Weighted clusters for the transverse-field Ising ferromagnet on the NbO net, h = 2.5

Spins 1/2 with Pauli matrices X, Y, Z sit on the infinite NbO net (a cubic net of square-planar sites). Its 3D cell has three sites (A1 to A3), and A2(−1,−1,0) is A2 shifted by (−1,−1,0) cells. Each cell's six bonds are equivalent, with J = −1: A1–A2, A1–A2(−1,−1,0), A1–A3(−1,0,0), A1–A3(0,0,1), A2–A3, A2–A3(0,1,1).
H = Σ J ZᵢZⱼ − h Σ Xᵢ counts each bond once, with h = 2.5. Bound the ground-state energy per site, e.

Bounds are rounded outwards (lower ones down, upper ones up). Unless stated otherwise, gaps and percentages come from the printed numbers.

Let z be the mean of ⟨ZZ⟩ over the bonds and x that of ⟨X⟩ over the sites. Then e = −2z − 2.5 x. A site's X term anticommutes with its half of its bonds, of norm 2. Their squares add, so e ≥ −√(2.5² + 2²) ≥ −3.2016.

Any state bounds e from above. These repeat a unit along the given cell vectors, perhaps with commuting or disjoint gates on top, so that interval arithmetic can evaluate them on the infinite lattice.
optimized unit | repeated by | e ≤
three unentangled spins | (1,0,0) (0,1,0) (0,0,1) | −2.7812
three spins with 6 commuting gates exp(−iθSᶻSᶻ), one a bond, in local axes | (1,0,0) (0,1,0) (0,0,1) | −2.8071
one 15-site cluster | (1,2,1) (1,1,−1) (1,−1,0) | −2.7964
one 15-site cluster joined by one 4-site, three 3-site and one 2-site gate | (2,2,1) (1,0,1) (0,1,2) | −2.8068

For Anderson's cluster bound, spread one cell's total couplings, −6 for z and −7.5 for x, over the matching terms in a cluster, to make an operator W. Averaged over its symmetry copies, ⟨W⟩ = 3e in the ground state, so e ≥ λ/3 for its lowest eigenvalue λ. The weights can be tuned, and other terms added with weights that cancel over equivalent places, since neither changes that average. These are six of 35 clusters tried with tuned weights, each the best trade-off of bound and simplicity in its size range, except IV, picked as a weaker contrast:
I, A1 with its four neighbours: A1, A2, A3(−1,0,0), A3(0,0,1), A2(−1,−1,0)
II, A1 with its four neighbours and two further sites: A1, A2(−1,−1,0), A2, A3(−1,0,0), A3(0,0,1), A3(−1,−1,0), A3(−1,0,1)
III, a bond with its six neighbours: A1, A2, A1(1,1,0), A2(−1,−1,0), A3, A3(−1,0,0), A3(0,0,1), A3(0,1,1)
IV, an octagon: A1, A2, A1(1,1,0), A3(0,1,0), A1(0,1,−1), A2(−1,0,−1), A1(−1,0,−1), A3(−1,0,0)
V, a bond with its six neighbours and three further sites: A1, A2, A1(1,1,0), A3(−1,0,0), A3(0,0,1), A2(−1,−1,0), A3, A3(0,1,1), A1(−1,−1,0), A3(−1,−1,0), A3(−1,0,1)
VI, A1 with its four neighbours and eight further sites: A1, A2, A3(−1,0,0), A3(0,0,1), A2(−1,−1,0), A3, A2(−1,0,0), A2(0,−1,0), A2(0,0,1), A3(−1,−1,0), A3(−1,0,1), A3(0,1,1), A2(−1,−1,−1)

The table has certified lower bounds on e, with the number of free weights in brackets. The gap is from a row's best bound to the best trial state's energy, relative to that energy's magnitude, 2.8071.
cluster | sites | bonds | equal weights | tuned weights | added pair terms | added three-site terms | gap | seconds
I | 5 | 4 | −3.0392 | −2.9001 (1) | none free | none free | 3.3% | <0.1
II | 7 | 6 | −3.0131 | −2.8717 (7) | −2.8577 (25) | −2.8562 (82) | 1.7% | 0.9
III | 8 | 7 | −3.0131 | −2.8577 (4) | −2.8478 (14) | −2.8478 (42) | 1.4% | 0.7
IV | 8 | 8 | −2.9267 | −2.9267 (1) | none free | none free | 4.3% | 0.1
V | 11 | 10 | −3.0034 | −2.8417 (7) | −2.8286 (31) | −2.8281 (138) | 0.75% | 48
VI | 13 | 12 | −2.9893 | −2.8399 (3) | −2.8293 (14) | not run | 0.79% | 8
On V, tuned weights close 82% of the gap from −3.0034, added pair terms 6.7% and added three-site terms 0.25%. The 7 sites of II beat the 8 of IV by 0.0705.

Number the sites of V from 1 to 11. Each row's terms share its weight evenly.
for | terms | equal weight | mean in a ground state of that W | tuned weight
z | 1–2, 1–6 | −1.2 | 0.675 | −2.4
z | 1–4, 1–5 | −1.2 | 0.542 | −1.3
z | 2–3, 6–9 | −1.2 | 0.528 | −0.8
z | 2–7, 2–8, 6–10, 6–11 | −2.4 | 0.528 | −1.5
x | 1 | −15/22 | 0.515 | −2.5
x | 2, 6 | −15/11 | 0.553 | −3.1
x | 3, 9 | −15/11 | 0.835 | −0.4
x | 4, 5 | −15/11 | 0.826 | −0.7
x | 7, 8, 10, 11 | −30/11 | 0.835 | −0.8
Equal weights let x be 0.515 on site 1 but 0.835 on the equivalent site 7. Tuning gives these two terms the weights −2.5 and −0.20, and both means become 0.734 in a mixture of the tuned W's lowest states. With these rounded weights, interval Cholesky factorization proves W ≥ −8.5254, so e ≥ −2.8418. The table's −2.8417 comes from a separate certificate, with the weights tuned to seven decimals.

That optimum still tells apart operators that the lattice makes equivalent. Added terms equalize the sets (a), (b) and (c) in turn, each the best of up to four tried, using eight of the 24 further free weights.
set | added terms | mean just before its turn | weight
(a) | Z₁Z₇, Z₁Z₈, Z₁Z₁₀, Z₁Z₁₁ | 0.435 | −0.07
(a) | Z₂Z₄, Z₂Z₅, Z₄Z₆, Z₅Z₆ | 0.459 | −0.32
(a) | Z₃Z₇, Z₃Z₈, Z₉Z₁₀, Z₉Z₁₁ | 0.507 | 0.39
(b) | Z₁Z₃, Z₁Z₉ | 0.450 | 0.36
(b) | Z₂Z₆ | 0.454 | −1.19
(b) | Z₄Z₅ | 0.510 | 0.25
(b) | Z₇Z₈, Z₁₀Z₁₁ | 0.511 | 0.58
(c) | Y₁Y₃, Y₁Y₉ | −0.024 | 0.2
(c) | Y₂Y₆ | −0.036 | −0.51
(c) | Y₄Y₅ | 0.001 | 0.1
(c) | Y₇Y₈, Y₁₀Y₁₁ | 0.002 | 0.21
The nine earlier weights are now −1.65, −0.66, −1.22, −2.47, −1.31, −5.45, −0.17, −0.22, −0.35. With this rounding, W ≥ −8.4904, so e ≥ −2.8302, a gain of 0.0116. With unrounded weights, the three steps bring 45%, 29% and 27% of the gain (101% in all, owing to rounding). The table's −2.8286 comes from a separate certificate, with all 31 free weights tuned to seven decimals.

The best lower bound is the table's entry for V with added three-site terms, whose certificate isn't printed. So −2.8281 ≤ e ≤ −2.8071, which is 0.0259 to 0.0469 below the unentangled state's −2.7812. Quantum Monte Carlo on 1536 sites at temperature 1/10 gives an uncertified −2.8097 ± 0.0005, 88% of the way from the lower bound to the upper.
uncertified mean | optimum of cluster V | best trial state | difference × coefficient in e
z | 0.5154 | 0.5693 | −0.1078
x | 0.7189 | 0.6674 | 0.1288
The last column adds up to 0.0210, which is cluster V's gap.

Retuning cluster V, without added terms, at other values of h gives these bounds, beside its uncertified means:
h | e ≥ | z | x
1 | −2.1261 | 0.94 | 0.25
1.5 | −2.2868 | 0.85 | 0.39
2 | −2.5204 | 0.71 | 0.55
3 | −3.2441 | 0.33 | 0.86
3.5 | −3.6908 | 0.24 | 0.92
4.5 | −4.6349 | 0.15 | 0.96
Used as a trial state at another h, the original ground state has energy e + (−x)(h − 2.5), which can't be below that row's bound. Since e ≤ −2.8071, h = 3 gives x ≤ (−3.2441 + 2.8071)/(−0.5) ≤ 0.874 and h = 2 gives x ≥ (−2.5204 + 2.8071)/0.5 ≥ 0.573.